An electron in a plane with charges 6 and −1 at a separation of 0.04: a lower bound from the local energy, built term by term

An electron moves in the xz plane around two fixed point charges on the z axis: A, of charge 6, at z = −0.02, and B, of charge −1, at z = 0.02. Its distances are a from A and b from B. E is the ground-state energy. In atomic units, without the constant Coulomb energy between A and B,
  H = −∇²/2 + V, with V = 1/b − 6/a.
A large variational calculation gives E ≈ −54.4777 (computed), and the continuum starts at 0. The task is to prove a lower bound without a basis set.

Use the elliptic coordinates λ = 25(a + b) and μ = 25(a − b), and let p = λ² − μ², so that λ ≥ 1, −1 ≤ μ ≤ 1 and V = 350μ/p − 250λ/p. The lowest state is unique and has no nodes, so it is a function of λ and μ. With Δ = ∇²,
  |∇λ|² = 2500(λ² − 1)/p, |∇μ|² = 2500(1 − μ²)/p, ∇λ·∇μ = 0, Δλ = 2500λ/p, Δμ = −2500μ/p.

The local energy of φ = exp(−S) is
  W = Hφ/φ = V + ΔS/2 − |∇S|²/2.
For any state ψ of this form, integration by parts gives ⟨ψ|H − W|ψ⟩ = ∫|∇ψ − ψ∇φ/φ|²/2 ≥ 0, so E ≥ inf W (Barta's inequality). Here S must be finite inside the region. It may have cusps, but no kink across a line, which would add a delta function to W. W is concave in the coefficients of S, so optimizing them is a convex problem with one constraint for each configuration, and only a few constraints are active. Adding a multiple of f to S changes W at the rate Δf/2 − ∇S·∇f. It can raise the best bound by at most its coefficient times the sum of these rates, weighted by the active constraints' Lagrange multipliers. Limits are for ε → 0⁺. Where W diverges, the constraint is that its leading coefficient is not negative, and the rates are those of that coefficient. The rates use the printed coefficients. Multipliers and optimized values are only computed. The multipliers add up to 1, apart from those where W diverges, and negligible ones are left out. “Proved” means that W ≥ the bound, with its denominators cleared, was verified rigorously for all configurations by Bernstein subdivision. Proved bounds are rounded down, and the gaps and their percentages come from the bounds and E as printed.

Start with S = αλ + βμ, for which
  W = −1250α²(λ² − 1)/p − 1250β²(1 − μ²)/p + 250(5α − 1)λ/p + 50(7 − 25β)μ/p.
With β = 0.26 and α = 0.2234, E ≥ −62.4 is proved, which leaves a gap of 7.9 to the computed E.
At the optimum, the active constraints are:
  (1) λ = 1/ε + 1, μ = 0 (far away, in the midplane): W → −1250α², multiplier 0.73
  (2) λ = 1, μ = −0.43 (between A and B, 0.011 from A): multiplier 0.27
Constraint (1) lies on λ = 1/ε + 1, where
  W → −1250α².

Each new term comes from a scan of simple ones, with constants sized from the variational wave function. Every candidate in turn is added, with all the coefficients roughly optimized, and one is picked by how much of the gap it closes, with a penalty for a long Δf. The other candidates shown are sampled afterwards, favouring those that gain, but leaving out any that beat it or nearly tie. Pairs of the candidates shown are tried too, though some may be skipped. A pair is kept only if it looks clearly better than those tried that include the term picked and have no tiny coefficient. The search also tries dropping a term that it added earlier, or changing any constant in it. These tries are reported only when they are adopted.

Round 1. About 45 candidates are tried for a term γf, including these:
  f = ln(10 + λ² − μ²), Δf = (10000(λ² − μ² − λ⁴ + μ⁴)/(10 + λ² − μ²)² − 10000(1 − λ² − μ²)/(10 + λ² − μ²))/p.
  f = μ², Δf = 5000(1 − 2μ²)/p.
  f = λ/(5 + λ), Δf = (2500λ/(5 + λ) + 2500(2 − 3λ²)/(5 + λ)² + 5000(λ³ − λ)/(5 + λ)³)/p.
  f = ln(5 + λ + μ), Δf = 12500/((5 + λ + μ)²(λ + μ)).
  f = μ/(2 + λ), Δf = (−2500μ/(2 + λ) − 2500λμ/(2 + λ)² + 5000μ(λ² − 1)/(2 + λ)³)/p.
With all the coefficients optimized again:
  f | rates at (1), (2) | weighted sum | best γ | bound
  ln(10 + λ² − μ²) | 0, 45 | 12 | 0.025 | −61.9
  μ² | 0, 2500 | 680 | 0.0063 | −58.8
  λ/(5 + λ) | 0, 210 | 57 | 0.086 | −57.4
  ln(5 + λ + μ) | 0, 240 | 65 | 0.089 | −58.6
  μ/(2 + λ) | 0, 76 | 21 | 0.12 | −60.2
Keep λ/(5 + λ), so that S = αλ + βμ + γλ/(5 + λ).
With γ = 0.086, β = 0.26 and α = 0.2143, E ≥ −57.5 is proved, which leaves a gap of 3.0.
At the optimum, the active constraints are:
  (1) λ = 3.5, μ = −0.44 (0.061 from A): multiplier 0.8
  (2) λ = 1, μ = −0.42 (between A and B, 0.012 from A): multiplier 0.11
  (3) λ = 1/ε + 1, μ = 0 (far away, in the midplane): W → −1250α², multiplier 0.09
Constraint (2) lies on λ = 1, where
  W = −1250β² + 125(180α + 25γ − 36)/(18(1 − μ²)) + 50(7 − 25β)μ/(1 − μ²).

Round 2. About 45 candidates are tried for a term δf, including these:
  f = ln(30 + λ²), Δf = (5000(2λ² − 1)/(30 + λ²) + 10000(λ² − λ⁴)/(30 + λ²)²)/p.
  f = μ².
  f = ln(100 + λ²), Δf = (5000(2λ² − 1)/(100 + λ²) + 10000(λ² − λ⁴)/(100 + λ²)²)/p.
  f = μ⁶, Δf = 15000(5μ⁴ − 6μ⁶)/p.
  f = ln(4 − μ), Δf = (2500μ/(4 − μ) − 2500(1 − μ²)/(4 − μ)²)/p.
With all the coefficients optimized again:
  f | rates at (1), (2), (3) | weighted sum | best δ | bound
  ln(30 + λ²) | −1.8, 98, 0 | 9.3 | no gain (meaning under about 1% of what is left to gain)
  μ² | 170, 2500, 0 | 410 | 0.0069 | −55.10
  ln(100 + λ²) | 6.8, 30, 0 | 8.7 | 0.045 | −57.28
  μ⁶ | 94, 1200, 0 | 210 | 0.00093 | −57.27
  ln(4 − μ) | −4.7, −61, 0 | −10 | −0.26 | −54.82
Keep ln(4 − μ), so that S = αλ + βμ + γλ/(5 + λ) + δ ln(4 − μ).
With δ = −0.257, γ = 0.058, β = 0.2117 and α = 0.2094, E ≥ −54.84 is proved, which leaves a gap of 0.36.
At the optimum, the active constraints are:
  (1) λ = 3.5, μ = −0.6 (0.058 from A): multiplier 0.83
  (2) λ = 1/ε + 1, μ = 0 (far away, in the midplane): W → −1250α², multiplier 0.11
  (3) λ = 1, μ = −0.6 (between A and B, 0.0080 from A): multiplier 0.06
  (4) λ = 1 + ε, μ = 1 (at B): εW → 625α − 625β + 3125γ/36 + 625δ/3 + 50, multiplier 0.085

Round 3. About 45 candidates are tried for a term ηf, including these:
  f = ln(3 + μ), Δf = (2500(μ² − 1)/(3 + μ)² − 2500μ/(3 + μ))/p.
  f = μ².
  f = λ/(2 + λ), Δf = (2500λ/(2 + λ) + 2500(2 − 3λ²)/(2 + λ)² + 5000(λ³ − λ)/(2 + λ)³)/p.
  f = 1/λ², Δf = 5000(2/λ² − 3/λ⁴)/p.
With all the coefficients optimized again:
  f | rates at (1), (2), (3), (4) | weighted sum | best η | bound
  ln(3 + μ) | −0.40, 0, −7.5, −160 | −14 | −0.012 | −54.70
  μ² | 100, 0, 1900, −1300 | 87 | 0.0021 | −54.66
  λ/(2 + λ) | −37, 0, 430, 140 | 7.0 | 0.0046 | −54.80
  1/λ² | 54, 0, −3900, −1300 | −300 | −0.00025 | −54.77
Keep μ², so that S = αλ + βμ + γλ/(5 + λ) + δ ln(4 − μ) + ημ².
With η = 0.002, δ = −0.1929, γ = 0.056, β = 0.22856 and α = 0.2091, E ≥ −54.666 is proved, which leaves a gap of 0.19.
At the optimum, the active constraints are:
  (1) λ = 3.5, μ = −0.1 (0.068 from A): multiplier 0.86
  (2) λ = 1/ε + 1, μ = 0 (far away, in the midplane): W → −1250α², multiplier 0.11
  (3) λ = 1, μ = −0.1 (between A and B, 0.018 from A): multiplier 0.03
  (4) λ = 1, μ = ε − 1 (at A): εW → 625α + 625β + 3125γ/36 − 125δ − 1250η − 300, multiplier 0.15
  (5) λ = 1 + ε, μ = 1 (at B): εW → 625α − 625β + 3125γ/36 + 625δ/3 − 1250η + 50, multiplier 0.06

Round 4. About 40 candidates are tried for a term ζf, including these:
  f = λ/(20 + λ), Δf = (2500λ/(20 + λ) + 2500(2 − 3λ²)/(20 + λ)² + 5000(λ³ − λ)/(20 + λ)³)/p.
  f = μ⁴, Δf = 10000(3μ² − 4μ⁴)/p.
  f = ln(2 + μ²), Δf = (5000(1 − 2μ²)/(2 + μ²) + 10000(μ⁴ − μ²)/(2 + μ²)²)/p.
  f = ln(100 + λ² − μ²), Δf = (10000(λ² − μ² − λ⁴ + μ⁴)/(100 + λ² − μ²)² − 10000(1 − λ² − μ²)/(100 + λ² − μ²))/p.
  f = λ/(2 + λ).
  f = μ⁶.
  f = ln(100 + λ²).
With all the coefficients optimized again:
  f | rates at (1), (2), (3), (4), (5) | weighted sum | best ζ | bound
  λ/(20 + λ) | −8.32, 0, 57.3, 28.3, 28.3 | 0.51 | no gain
  μ⁴ | 12, 0, 150, −2500, −2500 | −510 | −0.000059 | −54.635
  ln(2 + μ²) | 100, 0, 1300, −420, −420 | 37 | 0.00072 | −54.634
  ln(100 + λ² − μ²) | 5.9, 0, −0.87, 25, 25 | 10 | 0.028 | −54.563
  λ/(2 + λ) | −36, 0, 280, 140, 140 | 6.8 | 0.0046 | −54.642
  μ⁶ | 0.31, 0, 3.8, −3800, −3800 | −800 | −0.000038 | −54.642
  ln(100 + λ²) | 7.8, 0, 25, 12, 12 | 10 | 0.028 | −54.558
Some of their pairs, including the one that looked best, as ζf + κg:
  f | g | best ζ, κ | bound
  λ/(2 + λ) | ln(100 + λ²) | 0.0079, 0.0092 | −54.539
  λ/(20 + λ) | λ/(2 + λ) | 0.053, 0.016 | −54.513
  ln(100 + λ² − μ²) | λ/(2 + λ) | 0.0088, 0.0078 | −54.540
  λ/(20 + λ) | ln(100 + λ² − μ²) | −0.015, 0.024 | −54.562
Keep λ/(20 + λ) and λ/(2 + λ), so that S = αλ + βμ + γλ/(5 + λ) + δ ln(4 − μ) + ημ² + ζλ/(20 + λ) + κλ/(2 + λ).
With κ = 0.0162, ζ = 0.054, η = 0.0021, δ = −0.1907, γ = 0.0148, β = 0.229147 and α = 0.20881, E ≥ −54.514 is proved, which leaves a gap of 0.036.
At the optimum, the active constraints are:
  (1) λ = 5.9, μ = −0.1 (0.12 from A): multiplier 0.63
  (2) λ = 1.9, μ = −1 (on the axis, 0.018 from A): multiplier 0.19
  (3) λ = 1, μ = −0.1 (between A and B, 0.018 from A): multiplier 0.07
  (4) λ = 2, μ = −0.1 (0.038 from A): multiplier 0.05
  (5) λ = 1.9, μ = 1 (on the axis, 0.018 from B): multiplier 0.04
  (6) λ = 1/ε + 1, μ = 1 (far away, on the axis, on the side of B): W → −1250α², multiplier 0.02
  (7) λ = 1 + ε, μ = 1 (at B): εW → 625α − 625β + 3125γ/36 + 625δ/3 + 12500ζ/441 − 1250η + 1250κ/9 + 50, multiplier 0.027

Round 5. About 35 candidates are tried for a term νf, including these:
  f = ln(1.3 + μ), Δf = (2500(μ² − 1)/(1.3 + μ)² − 2500μ/(1.3 + μ))/p.
  f = 1/(2 + μ), Δf = (2500μ/(2 + μ)² + 5000(1 − μ²)/(2 + μ)³)/p.
  f = ln(λ² + μ²), Δf = 10000/(λ² + μ²)².
  f = ln(2 + μ²).
  f = μ⁶.
With all the coefficients optimized again:
  f | best ν | bound
  ln(1.3 + μ) | 0.00012 | −54.502
  1/(2 + μ) | −0.00065 | −54.497
  ln(λ² + μ²) | no gain
  ln(2 + μ²) | 0.00071 | −54.488
  μ⁶ | −0.000038 | −54.496
Keep ln(2 + μ²), so that S = αλ + βμ + γλ/(5 + λ) + δ ln(4 − μ) + ημ² + ζλ/(20 + λ) + κλ/(2 + λ) + ν ln(2 + μ²).
With ν = 0.0007, κ = 0.016, ζ = 0.0526, η = 0.001973, δ = −0.18616, γ = 0.01513, β = 0.230358 and α = 0.208782, E ≥ −54.4885 is proved, which leaves a gap of 0.011.

In all, S = 0.208782λ + 0.230358μ + 0.01513λ/(5 + λ) − 0.18616 ln(4 − μ) + 0.001973μ² + 0.0526λ/(20 + λ) + 0.016λ/(2 + λ) + 0.0007 ln(2 + μ²)
gives E ≥ −54.4885. The gap is 0.14% of the first one, and 0.020% of the binding energy. Optimized, all the terms give −54.4880, and leaving out one that was added earlier would give:
  without λ/(5 + λ): −54.511
  without ln(4 − μ): −54.83
  without μ²: −54.622
  without λ/(20 + λ): −54.616
  without λ/(2 + λ): −54.632